Proving the ground-state spin of a linear trimer of e_g ions with eight electrons as the crystal field varies

The cluster has six orbitals and eight electrons, with model parameters in eV:
- ions A and C: orbitals z² and x²−y² at ε = 0; U = 5, J = 0.8
- ion B: orbitals z² and x²−y² at ε = −2; U = 5, J = 0.8
Each atom has Σ εᵢnᵢ + U Σ nᵢ↑nᵢ↓, plus Kanamori's (U − 5J/2)nᵢnⱼ − 2J Sᵢ·Sⱼ + J(c†ᵢ↑c†ᵢ↓cⱼ↓cⱼ↑ + h.c.) for each pair of its orbitals. The hopping −t Σσ (c†ᵢσ cⱼσ + h.c.) has t = 1 for A(z²)–B(z²) and B(z²)–C(z²); t = 0.5 for A(x²−y²)–B(x²−y²) and B(x²−y²)–C(x²−y²).

Let H(λ) be this Hamiltonian with λ eV added to the levels of A(x²−y²), B(x²−y²) and C(x²−y²). E(S) is the finite model's lowest energy with eight electrons and total spin S. Which spin is lowest at each point of 0 ≤ λ ≤ 4?

Lower bounds are rounded down, intervals where the spin is proved are rounded inwards, and those that contain a crossing outwards. Percentages come from the printed intervals.

Values on a grid prove nothing in between, but each E is a minimum of functions linear in λ, and so is concave. It therefore lies above the chord through any two lower bounds, between their points, and below the straight line ⟨H(λ)⟩ of any one trial state, whose slope is that state's occupation of the raised orbitals. The lower bounds below come from verified Cholesky factorizations (the numbers of multiplets are 105 for S = 0 and 105 for S = 1; 0.2 s in all), and the lines from the lowest state at each point, rounded upwards.

λ | E(0) ≥ | line above E(0) | E(1) ≥ | line above E(1) | other spins ≥
0 | 16.6378 | 16.6379 + 3.9988λ | 16.7234 | 16.7235 + 3.9986λ | 17.0376
0.95 | 20.4357 | 16.6391 + 3.9966λ | 20.4728 | 17.6137 + 3.0097λ | 20.7179
1 | 20.6355 | 16.6393 + 3.9964λ | 20.6233 | 17.6145 + 3.0089λ | 20.8679
2 | 23.9963 | 17.9929 + 3.0018λ | 23.6283 | 17.6223 + 3.0031λ | 23.8679
2.6 | 25.5269 | 20.193 + 2.0516λ | 25.4298 | 17.6246 + 3.0021λ | 25.6679
3 | 26.3444 | 20.2318 + 2.0376λ | 26.6305 | 17.6257 + 3.0017λ | 26.8679
4 | 28.3722 | 20.2899 + 2.0206λ | 28.6970 | 20.6185 + 2.0197λ | 29.8679

The lines above E(0) from λ = 3 and 4 meet at λ ≈ 3.41765, at a height of 27.1956. The nearest rival chord, under E(1), is at 27.4936 there and clears both ends too, so S = 0 on that whole interval. Between λ = 0.95 and 1, the chord under E(1) minus the line 16.6391 + 3.9966λ above E(0) goes from 0.03693 to −0.0124, which gives S = 0 from 0.95 up to 0.9874. Between λ = 2.6 and 3, the chord under E(0) minus the line 17.6246 + 3.0021λ above E(1) goes from 0.09684 to −0.2865, which gives S = 1 from 2.6 up to 2.7010. The points were chosen one at a time, each near the middle of a long stretch that was still open. Using every interval's chords and the lines from its two ends, they decide this much:

point added | proved | share of the range left open
0 and 4 | S = 0 on (0, 0.08) and (3.67, 4) | 90%
2 | S = 0 on (0, 0.15) and (3.37, 4); S = 1 on (1.46, 2.45) | 56%
1 | S = 0 on (0, 0.87) and (3.37, 4); S = 1 on (0.99, 2.45) | 26%
3 | S = 0 on (0, 0.87) and (2.71, 4); S = 1 on (0.99, 2.56) | 6.8%
2.6 | S = 0 on (0, 0.87) and (2.71, 4); S = 1 on (0.99, 2.7) | 3.3%
0.95 | S = 0 on (0, 0.9874) and (2.7025, 4); S = 1 on (0.9878, 2.701) | 0.048%

The singlet and the triplet cross somewhere in 0.9874 ≤ λ ≤ 0.9878. At λ = 1 their lines' slopes are 3.9964 and 3.0089, so raising λ favours the triplet. The triplet and the singlet cross somewhere in 2.7010 ≤ λ ≤ 2.7025. At λ = 2.6 their lines' slopes are 3.0021 and 2.0516, so raising λ favours the singlet.